Ground-state bootstrap of a chain of quartic oscillators

On the whole of ℝ⁴, with ħ = 1, H = ½(p_x² + p_y² + p_z² + p_w²) + V and
  V = (x² + y² + z² + w²) + 0.1(x⁴ + y⁴ + z⁴ + w⁴) + [(x − y)⁴ + (y − z)⁴] + 0.25z²w².
Bound the ground energy E₀ on both sides.

Bounds, including derived ones, are rounded outwards (lower ones down, upper ones up). Widths, growth factors and percentages come from the printed numbers, and keep two significant digits.

Expanded, V = 1.1x⁴ − 4x³y + 6x²y² − 4xy³ + 2.1y⁴ − 4y³z + 6y²z² − 4yz³ + 1.1z⁴ + 0.25z²w² + 0.1w⁴ + x² + y² + z² + w². The ground state is invariant under w → −w and (x, y, z) → (−x, −y, −z). The partial derivatives of V are
  V_x = 4.4x³ − 12x²y + 12xy² − 4y³ + 2x
  V_y = −4x³ + 12x²y − 12xy² + 8.4y³ − 12y²z + 12yz² − 4z³ + 2y
  V_z = −4y³ + 12y²z − 12yz² + 4.4z³ + 0.5zw² + 2z
  V_w = 0.5z²w + 0.4w³ + 2w
Stationarity, ⟨[H, O]⟩ = 0, gives
  O = xp_x: ⟨p_x²⟩ = 4.4⟨x⁴⟩ − 12⟨x³y⟩ + 12⟨x²y²⟩ − 4⟨xy³⟩ + 2⟨x²⟩
  O = yp_y: ⟨p_y²⟩ = −4⟨x³y⟩ + 12⟨x²y²⟩ − 12⟨xy³⟩ + 8.4⟨y⁴⟩ − 12⟨y³z⟩ + 12⟨y²z²⟩ − 4⟨yz³⟩ + 2⟨y²⟩
  O = zp_z: ⟨p_z²⟩ = −4⟨y³z⟩ + 12⟨y²z²⟩ − 12⟨yz³⟩ + 4.4⟨z⁴⟩ + 0.5⟨z²w²⟩ + 2⟨z²⟩
  O = wp_w: ⟨p_w²⟩ = 0.5⟨z²w²⟩ + 0.4⟨w⁴⟩ + 2⟨w²⟩
  O = xp_y − yp_x: −4⟨x⁴⟩ + 7.6⟨x³y⟩ − 3.6⟨xy³⟩ − 12⟨xy²z⟩ + 12⟨xyz²⟩ − 4⟨xz³⟩ + 4⟨y⁴⟩ = 0
  O = xp_z − zp_x: −4.4⟨x³z⟩ + 12⟨x²yz⟩ − 4⟨xy³⟩ − 12⟨xyz²⟩ + 4.4⟨xz³⟩ + 0.5⟨xzw²⟩ + 4⟨y³z⟩ = 0
So E₀ = ⟨ε⟩, with ε = 3.3x⁴ − 12x³y + 18x²y² − 12xy³ + 6.3y⁴ − 12y³z + 18y²z² − 12yz³ + 3.3z⁴ + 0.75z²w² + 0.3w⁴ + 2x² + 2y² + 2z² + 2w².

Every state has ⟨O†O⟩ ≥ 0, and the ground state also has ⟨O†[H, O]⟩ ≥ 0, as O cannot lower its energy. For O = ∂_x + W, with a polynomial W, these are ⟨P⟩ ≥ 0 and ⟨N⟩ ≥ 0, where
  P = xV_x + W² − W_x, N = ½V_xx − 2WV_x + 0.5|∇W|², and likewise in the other variables.

From below:
  O = ∂_x + 1.9x − 0.4y: P₁ = 4.4x⁴ − 12x³y + 12x²y² − 4xy³ + 5.61x² − 1.52xy + 0.16y² − 1.9
  O = ∂_y − 0.4x + 2.3y − 0.4z: P₂ = −4x³y + 12x²y² − 12xy³ + 8.4y⁴ − 12y³z + 12y²z² − 4yz³ + 0.16x² − 1.84xy + 0.32xz + 7.29y² − 1.84yz + 0.16z² − 2.3
  O = ∂_z − 0.4y + 1.9z: P₃ = −4y³z + 12y²z² − 12yz³ + 4.4z⁴ + 0.5z²w² + 0.16y² − 1.52yz + 5.61z² − 1.9
  O = ∂_w + 1.5w: P₄ = 0.5z²w² + 0.4w⁴ + 4.25w² − 1.5
  ε − 0.5P₁ − 0.5P₂ − 0.5P₃ − 0.5P₄ = 1.1x⁴ − 4x³y + 6x²y² − 4xy³ + 2.1y⁴ − 4y³z + 6y²z² − 4yz³ + 1.1z⁴ + 0.25z²w² + 0.1w⁴ − 0.885x² + 1.68xy − 0.16xz − 1.805y² + 1.68yz − 0.885z² − 0.125w² + 3.8
This equals 3.35 + 0.0771z²w² + vᵀGv, where the positive pivots of G's Gaussian elimination show that it is a sum of squares:
  v = (w², z², yz, y², xz, xy, x², 1), G = [0.1, 0.08645, 0, 0, 0, 0, 0, −0.0625; 0.08645, 1.1, −2, 0.929, 0, 0.137, −0.085, −0.4425; 0, −2, 4.142, −2, −0.137, −0.16, 0.112, 0.84; 0, 0.929, −2, 2.1, 0.16, −2, 1.02, −0.9025; 0, 0, −0.137, 0.16, 0.17, −0.112, 0, −0.08; 0, 0.137, −0.16, −2, −0.112, 3.96, −2, 0.84; 0, −0.085, 0.112, 1.02, 0, −2, 1.1, −0.4425; −0.0625, −0.4425, 0.84, −0.9025, −0.08, 0.84, −0.4425, 0.45], pivots ≈ 0.10, 1.0, 0.24, 1.1, 0.089, 0.12, 0.0047, 0.013
Hence E₀ ≥ 3.35.

From above:
  O = ∂_x + 2.9x − 0.3y + 0.06z: N₅ = −25.52x⁴ + 72.24x³y − 0.528x³z − 76.8x²y² + 1.44x²yz + 30.4xy³ − 1.44xy²z − 2.4y⁴ + 0.48y³z − 5x² − 10.8xy − 0.24xz + 6y² + 5.2518
  O = ∂_y − 0.3x + 3.8y − 0.29z: N₆ = −2.4x⁴ + 37.6x³y − 2.32x³z − 98.4x²y² + 6.96x²yz + 96.24xy³ − 14.16xy²z + 7.2xyz² − 2.4xz³ − 63.84y⁴ + 96.072y³z − 98.16y²z² + 37.36yz³ − 2.32z⁴ + 6x² − 10.8xy − 2.6y² − 10.84yz + 6z² + 8.30705
  O = ∂_z + 0.06x − 0.29y + 3z: N₇ = 0.48xy³ − 1.44xy²z + 1.44xyz² − 0.528xz³ − 0.06xzw² − 2.32y⁴ + 30.96y³z − 78.96y²z² + 74.552yz³ + 0.29yzw² − 26.4z⁴ − 3z²w² − 0.24xz + 6y² − 10.84yz − 5.4z² + 0.25w² + 5.54385
  O = ∂_w + 1.6w: N₈ = −1.6z²w² − 1.28w⁴ + 0.25z² − 5.8w² + 2.28
  −ε − 0.2N₅ − 0.15N₆ − 0.2N₇ − 0.33N₈ = 2.164x⁴ − 8.088x³y + 0.4536x³z + 12.12x²y² − 1.332x²yz − 8.612xy³ + 2.7xy²z − 1.368xyz² + 0.4656xz³ + 0.012xzw² + 4.22y⁴ − 8.6988y³z + 12.516y²z² − 8.5144yz³ − 0.058yzw² + 2.328z⁴ + 0.378z²w² + 0.1224w⁴ − 1.9x² + 3.78xy + 0.096xz − 4.01y² + 3.794yz − 1.9025z² − 0.136w² − 4.1575875
This equals −5.3 + 0.0827z²w² + vᵀGv:
  v = (w², z², yz, y², xz, xy, x², 1), G = [0.1224, 0.14765, −0.029, 0, 0.006, 0, 0, −0.068; 0.14765, 2.328, −4.2572, 1.94, 0.2328, 0.01, −0.293, −0.95125; −0.029, −4.2572, 8.636, −4.3494, −0.694, 1, 0.07, 1.897; 0, 1.94, −4.3494, 4.22, 0.35, −4.306, 1.97, −2.005; 0.006, 0.2328, −0.694, 0.35, 0.586, −0.736, 0.2268, 0.048; 0, 0.01, 1, −4.306, −0.736, 8.18, −4.044, 1.89; 0, −0.293, 0.07, 1.97, 0.2268, −4.044, 2.164, −0.95; −0.068, −0.95125, 1.897, −2.005, 0.048, 1.89, −0.95, 1.1424125], pivots ≈ 0.12, 2.1, 0.34, 1.6, 0.34, 0.13, 0.066, 0.036
Hence E₀ ≤ 5.3.

Give weight 1 to x, y, z and w and weight 2 to each momentum. Both conditions, for all O up to a total weight, and stationarity, for products of two such O, form a semidefinite program in the moments. Its least and greatest ⟨H⟩ bound E₀, and its duals are checked exactly. The width between the bounds is relative to the zero-point energy, E₀ − min V ≈ 3.92.

constraints | free moments | lower | upper | width | seconds
⟨V⟩ with position moments only | 29 | 0 | none | — | 0.05
weight 2, without ⟨O†[H, O]⟩ ≥ 0 | 26 | 3.41 | none | — | 0.06
weight 2 (19 operators) | 26 | 3.41 | 4.77 | 0.35 | 0.1
weight 3 (55 operators) | 88 | 3.9178 | 3.964 | 0.012 | 0.9
weight 4 (140 operators) | 228 | 3.921063 | 3.92156 | 1.3×10⁻⁴ | 19

Trial states give E₀ ≤ 4.15 (Hartree product) and E₀ ≤ 3.921078 (15 oscillator states a variable). The bootstrap's upper bound passes the first at weight 3.

With constraints left out at weight 3, each bound's distance from the opposite end of the best interval, [3.921063, 3.921078], grows by the factor in brackets:

restriction | lower | upper
momenta appear in no product | 3.9113 (×3.0) | 4.65 (×17)
no O above weight 2 mixes three variables | 3.9175 (×1.1) | 3.964 (×1.0)
⟨O†O⟩ only without momenta | 2.17 (×530) | 4.68 (×18)
⟨O†O⟩ only to weight 2 | 3.41 (×160) | 4.77 (×20)

The same constraints bound other means. The further columns are uncertified.

mean of | certified at weight 3 | a loose optimum at weight 2, without ⟨O†[H, O]⟩ ≥ 0 | Hartree product state
x² | [0.2351, 0.2405] | 0.2715 | 0.20
y² | [0.2014, 0.2058] | 0.24 | 0.15
z² | [0.2314, 0.2364] | 0.27 | 0.20
w² | [0.31637, 0.31735] | 0.33 | 0.32
xy | [0.0619, 0.0659] | 0.050 | 0 within 10⁻⁴
z²w² | [0.0718, 0.0759] | 0.00081 | 0.063
y²w² | [0.0635, 0.0673] | 0.12 | 0.049
x⁴ | [0.1648, 0.1719] | 0.1307 | 0.11
p_x² | [1.152, 1.173] | 0.96 | 1.26

The loose optimum has ⟨x⁴⟩/⟨x²⟩² = 1.77, while the true ratio is in [2.84, 3.12]. The covariance of x and y is in [0.0619, 0.0659], so they are correlated. A Gaussian with variances 0.2, 0.15, 0.19 and 0.32 gives E₀ ≤ 4.157, above the best upper bound by 6.0% of the zero-point energy.